Nine pairs in 14 levels of a rectangular box, with constant pairing

A grain has 14 twofold levels at ε₁, …, ε₁₄ = 0, 0.7, 2.1, 3.6, 4.6, 5.4, 6.8, 7.5, 7.9, 8.3, 10.2, 11.4, 12.2, 13. With b_i† creating a pair in level i and n_i = b_i†b_i = 0 or 1, H = Σ 2ε_i n_i − Σ G_ij b_i†b_j, where G_ij = 0.5 for all i and j. Bound the lowest energy E of 18 electrons that are all paired (2,002 states).

Bounds are rounded outwards (lower ones down, upper ones up). Gaps come from the printed numbers.

The best single filling of nine levels gives E ≤ 77.2 − 4.5 = 72.7. Second-order perturbation theory lowers that by 0.5²/0.8 + 0.5²/1.6 + 0.5²/3 + 0.5²/4.6 + … (45 terms) ≈ 1.444, to 71.256, which the bounds below show to be over E. ⟨H⟩ is linear in the positive matrix P_ij = ⟨b_i†b_j⟩ of trace 9, and a single pair's energies are ≥ −1.33, 0.89, 3.57, 6.51, 8.64, …, so E ≥ 9·(−1.33) = −11.97. Yang's cap of 9·6/14 = 27/7 on P's eigenvalues gives E ≥ (27/7)·(−1.33) + (27/7)·0.89 + (9/7)·3.57 ≥ 2.89.

Projected BCS gives E ≤ 69.362 and diagonalization gives E ≤ 69.274, a gain of 3.426 on the single filling, and gaps are shares of that. Minimizing ⟨H⟩ under more and more conditions that every state obeys (⪰ 0 marks a Gram matrix) gives lower bounds:
(1) P ⪰ 0, ⟨n_i⟩ ≤ 1 and Σ⟨n_i⟩ = 9 (105 moments, 40 ms): E ≥ 26.066, gap 1261%. This optimum has |P(1,2)| = 1.00, above √((1 − ⟨n₁⟩)(1 − ⟨n₂⟩)) = √((1 − 1.00)(1 − 1.00)), which (2) forbids.
(2) Holes, ⟨b_i b_j†⟩ ⪰ 0 (105 moments, 40 ms): E ≥ 67.096, gap 64%.
(3) Positive density matrices for all 91 sets of two levels (196 moments, 0.3 s): E ≥ 67.096, no gain to these digits.
(4) ⟨n_i n_j⟩ ⪰ 0 and Σ_j ⟨n_i n_j⟩ = 9⟨n_i⟩ (196 moments, 0.3 s): E ≥ 69.108, gap 4.8%.
(5) The 28 matrices ⟨m b_i†b_j + (1 − m) b_j b_i†⟩ ⪰ 0, with m = n_k or 1 − n_k and i, j ≠ k (196 moments, 0.4 s): E ≥ 69.108, no gain to these digits.
(6) Both halves of (5) separately, with Σ_(k≠i,j) ⟨n_k b_i†b_j⟩ = 8 P_ij for i ≠ j (1,288 moments, 2 s): E ≥ 69.130, gap 4.2%.
At (5), dropping (2) gives 69.033, (3) gives 67.279 and (4) gives 68.313.

Some of the moments at some of these optima (uncertified), beside the trial states':
optimum | (1) | (2) | (4) | (6) | projected BCS | diagonalization
⟨n₁⟩ | 1.00 | 0.97 | 0.98 | 0.98 | 0.99 | 0.99
⟨n₆⟩ | 1.00 | 0.84 | 0.93 | 0.93 | 0.93 | 0.93
⟨n₇⟩ | 0.98 | 0.65 | 0.86 | 0.86 | 0.86 | 0.86
⟨n₈⟩ | 0.61 | 0.50 | 0.78 | 0.78 | 0.77 | 0.77
⟨n₉⟩ | 0.49 | 0.50 | 0.68 | 0.68 | 0.68 | 0.69
⟨n₁₀⟩ | 0.40 | 0.50 | 0.53 | 0.53 | 0.54 | 0.54
⟨n₁₁⟩ | 0.19 | 0.50 | 0.16 | 0.16 | 0.16 | 0.15
⟨n₁₂⟩ | 0.13 | 0.40 | 0.09 | 0.09 | 0.09 | 0.09
⟨n₁₃⟩ | 0.11 | 0.25 | 0.07 | 0.07 | 0.06 | 0.06
⟨n₁₄⟩ | 0.09 | 0.17 | 0.05 | 0.05 | 0.05 | 0.05
P(9,1) | 0.70 | 0.12 | 0.06 | 0.06 | 0.06 | 0.06
P(9,8) | 0.55 | 0.50 | 0.23 | 0.23 | 0.23 | 0.23
P(9,10) | 0.44 | 0.50 | 0.36 | 0.34 | 0.30 | 0.31
P(9,11) | 0.30 | 0.50 | 0.21 | 0.21 | 0.22 | 0.21
P(9,14) | 0.21 | 0.28 | 0.11 | 0.11 | 0.12 | 0.12
P's top eigenvalue | 9.00 | 3.80 | 2.03 | 2.04 | 2.01 | 2.00

So E is 69.130 to 69.274, with the lower bound from step (6), whose own certificate isn't printed. Other sectors are bounded by separate runs of step (6) and of the trial states. With levels 9 and 10 blocked by single electrons (energy 7.9 + 8.3) and eight pairs in the rest, the total is 72.604 to 72.625. Breaking that pair changes the energy by 3.330 to 3.495, against 0.4 without interaction. With levels 8 and 10 blocked by single electrons (energy 7.5 + 8.3) and eight pairs in the rest, the total is 72.957 to 72.981. Breaking that pair changes the energy by 3.683 to 3.851, against 0.8 without interaction.